The best order of 7 unequal ions on a ring

7 classical particles move on a circle of radius 1: 4 of kind A (charge q = 1), 2 of kind B (charge q = 6) and 1 of kind C (charge q = 9). A pair at chord distance r adds qq′/r. Find the order in the ground state, and enclose its energy E₀.

Bounds, including the cost of other orders, are rounded outwards (lower ones down, upper ones up), and the closest rival's energy down and its slack up. Percentages come from the printed bounds.

Clusters first. Each pair is best off diametrically opposite, which gives AA 6 × 0.5, AB 8 × 3, AC 4 × 4.5, BB 1 × 18, BC 2 × 27. So E₀ ≥ 117. The sum of a triple's three such pair energies has the minimum (certified as below) AAA 1.732 (×4), AAB 7.158 (×12), AAC 10.305 (×6), ABB 26.110 (×4), ABC 37.140 (×8), BBC 82.851 (×1). Each pair lies in 5 triples, and dividing the total by 5 gives E₀ ≥ 127.81. The 35 clusters of 4, divided by 10, give 136.68. The 21 clusters of 5, divided by 10, give 144.61.

In a fixed cyclic order a pair's angle θ stays between 0 and 2π, and with r = 2 sin(θ/2) its energy has a second derivative of at least (1/8)qq′. Under shifts δ with Σqδ = 0, the pairs' Taylor terms ½ × (1/8)qq′(δ − δ′)² add up to (25/16)Σqδ², as Σq = 25. So trial angles with net torques G (per radian) bound their whole order by E ≥ E_trial − Σ (4/25)G²/q. Take AABABAC at 0, 26.6, 77, 129.2, 181.5, 235.4, 299.2 degrees. For each later particle, a row gives the distance, the pair energy and the torque on that particle, each calculated from the angles.
A₁ | 0.46, 2.17344, 4.597 | 1.245, 4.81916, 3.029 | 1.807, 0.5535, 0.131 | 2, 3.00026, −0.02 | 1.771, 0.56472, −0.148 | 1.012, 8.89269, −7.579
A₂ | 0.852, 7.0459, 7.487 | 1.561, 0.64067, 0.257 | 1.952, 3.07343, 0.342 | 1.937, 0.51622, −0.066 | 1.382, 6.51341, −3.408
B₃ | 0.88, 6.81912, 6.96 | 1.581, 22.76494, 8.813 | 1.965, 3.0541, 0.291 | 1.866, 28.94035, −5.584
A₄ | 0.881, 6.807, 6.932 | 1.599, 0.62525, 0.235 | 1.992, 4.51719, 0.198
B₅ | 0.906, 6.61941, 6.51 | 1.712, 31.54884, 9.535
A₆ | 1.057, 8.51566, 6.84
particle | G | slack
A₁ | −0.01 | 1.6×10⁻⁵
A₂ | −0.015 | 3.6×10⁻⁵
B₃ | 0.036 | 3.5×10⁻⁵
A₄ | −0.017 | 4.6×10⁻⁵
B₅ | 0.022 | 1.3×10⁻⁵
A₆ | −0.018 | 5.2×10⁻⁵
C₇ | 0.002 | 7.1×10⁻⁸
The rows' pair energies sum to 20.00377 + 17.78963 + 61.57851 + 11.94944 + 38.16825 + 8.51566. The minimum for AABABAC is therefore in [158.0050, 158.0053].

trial for AABABAC | lower | upper | gap/E₀
equal spacing | 142 | 162 | 13%
equilibrium rounded to 5° | 157.43 | 158.09 | 0.42%
equilibrium rounded to 1° | 157.957 | 158.012 | 0.035%
equilibrium rounded to 0.1° | 158.00505 | 158.00527 | 0.00014%
Measured from the final upper bound, the cluster bounds leave 26%, 19%, 13% and 8.5%.

The closest rival, AABACAB, taken at 0, 25.7, 75.4, 129.1, 192.9, 256.7, 310.3, has the torques −0.018, 0.021, 0.023, −0.018, −0.026, −0.01, 0.028, so it can't go below its energy less its slack, 158.126 − 0.001 = 158.125. Certifying all 9 orders (up to rotation and reflection) at their equilibria, in interval arithmetic, took 0.02 s.
rank | order | spacings, each to the nearest degree | E, at least
1 | AABABAC | 27, 50, 52, 52, 54, 64, 61 | 158.00523
2 | AABACAB | 26, 50, 54, 64, 64, 54, 50 | 158.126
3 | AABBAAC | 27, 51, 84, 51, 27, 61, 61 | 158.256
4 | AAABBAC | 25, 25, 49, 84, 54, 64, 59 | 158.494
5 | AABAABC | 27, 50, 49, 26, 50, 97, 61 | 158.579
6 | AAABABC | 25, 25, 49, 52, 53, 98, 59 | 158.696
7 | AAABACB | 24, 24, 48, 53, 64, 97, 49 | 158.877
8 | AAAABBC | 24, 23, 24, 48, 84, 98, 59 | 159.33
9 | AAAABCB | 24, 23, 24, 48, 97, 97, 48 | 159.73
The first equilibrium's energy is at most 158.00524. So 158.00523 ≤ E₀ ≤ 158.00524, and the ground state is AABABAC. Any inequivalent order costs at least 0.12 more, about 0.076% of E₀.